A moment hierarchy for spins 2 on a truncated octahedron

All 24 sites have spin s = 2. H = Σ J Sᵢ·Sⱼ over 36 bonds:
J = 1 on the path 1–2–…–24, 1–6, 1–16, 2–15, 3–12, 4–11, 5–8, 7–18, 9–20, 10–21, 13–22, 14–23, 17–24, 19–24
It has 6.0×10¹⁶ states and 48 site symmetries. Enclose its ground-state energy E₀.

Bounds are rounded outwards (lower ones down, upper ones up). Gaps and percentages come from the printed bounds.

Luttinger–Tisza. The matrix J has det(x − J) = (x + 3)(x + 1)³(x − 1)³(x − 3)(x² − 3)²(x² + 2x − 1)³(x² − 2x − 1)³. Its lowest eigenvalue is −3, so J + μ ⪰ 0 for μ = 3. Then H + ½Σ μSᵢ² is a sum of squares, and E₀ ≥ −½Σ μ s(s+1) = −½(24×3×6) ≥ −216.00. With s² instead, unentangled states have ⟨H⟩ ≥ −144.00.

Or split H into solvable pieces and their symmetry images, and add up the minima. S(A) sums the spins on the sites A:
  0.5 S₁·S(2,6,16) ≥ −0.5×2×(6 + 1) = −7 [24 images]
Pairs in several pieces get their full J: 2×0.5 = 1 on 1–2, 1–6 (and pairs equivalent by symmetry). So E₀ ≥ −24×7 = −168. Luttinger–Tisza's optimum would make 0.5 S₁·S(2,6,16) ≈ −9.0, below its minimum.

Matrix-product states of spin 0 keeping 10, 30, 100 and 300 multiplets (87 s) certify E₀ ≤ −157.56, −160.03, −160.98 and −161.118. From below, minimize ⟨H⟩ over moments that obey ⟨O†O⟩ ≥ 0 for O in a growing span of operators, and two commutator conditions that any ground state meets. Quadratics are Sᵢ·Sⱼ, Sᵢ×Sⱼ and the symmetric traceless tensors SᵢᵃSⱼᵇ (also with i = j). Gaps are relative to the best trial energy, −161.118:
  the identity and the 24 spins, which is Luttinger–Tisza with the best μ (12 moments, <0.1 s): E₀ ≥ −216.00, gap 34%
  + quadratics on the 36 bonds (103 moments, <0.1 s): E₀ ≥ −162.83, gap 1.1%
  + quadratics on 96 pairs within distance 2 (359 moments, 0.4 s): E₀ ≥ −162.19, gap 0.67%
  + quadratics on all 276 pairs (929 moments, 6 s): E₀ ≥ −161.60, gap 0.30%
  + ⟨[H, Sᵢ·Sⱼ×Sₖ]⟩ = 0 (929 moments, 5 s): no gain at this precision
  + ⟨[O†, [H, O]]⟩ ≥ 0 (929 moments, 12 s): E₀ ≥ −161.52, gap 0.25%
  + Sᵢ(Sⱼ·Sₖ) and Sᵢ·Sⱼ×Sₖ on connected sites (2016 moments, 20 s): E₀ ≥ −161.206, gap 0.055%
So −6.7170 ≤ E₀/24 ≤ −6.7132. Entanglement gains at least −144 + 161.118 = 17.118, and the enclosure's width, 0.088, is 0.51% of that.

The quadratics gain 54.4 in reaching −161.60. That bound falls to −165.87 (8% of the gain lost) without Sᵢ·Sⱼ, falls to −193.69 (59% of the gain lost) without Sᵢ×Sⱼ and barely changes without the tensors.

Uncertified mean ⟨Sᵢ·Sⱼ⟩ in the last relaxation (trial state in brackets), for 216 of the 276 pairs:
  distance 1: −4.51 (−4.50) on 24 pairs like 1–2, −4.42 (−4.42) on 12 pairs like 1–6
  distance 2: 3.64 (3.64) on 48 pairs like 1–3, 3.83 (3.84) on 12 pairs like 1–15
  distance 3: −3.56 (−3.57) on 24 pairs like 1–4, −3.55 (−3.56) on 24 pairs like 1–8, −3.48 (−3.49) on 24 pairs like 1–12
  distance 4: 3.37 (3.39) on 12 pairs like 1–9
  distance 5: −3.37 (−3.38) on 24 pairs like 1–10
  distance 6: 3.33 (3.34) on 12 pairs like 1–21
The pieces' gap of 4.3% arises as the trial state's unrounded correlations give 0.5 S₁·S(2,6,16) ≈ −6.71 against −7.

With ⟨H⟩ at most the trial energy, quadratics and commutators certify that in any ground state ⟨Sᵢ·Sⱼ⟩, averaged over the 12 pairs like 1–6, is in [−4.5, −4.32], below the unentangled limit −4. Likewise S(S+1) ≤ 3.2, so the total spin is at most 1. As no loop is frustrated, Lieb–Mattis does better, and gives exactly 0.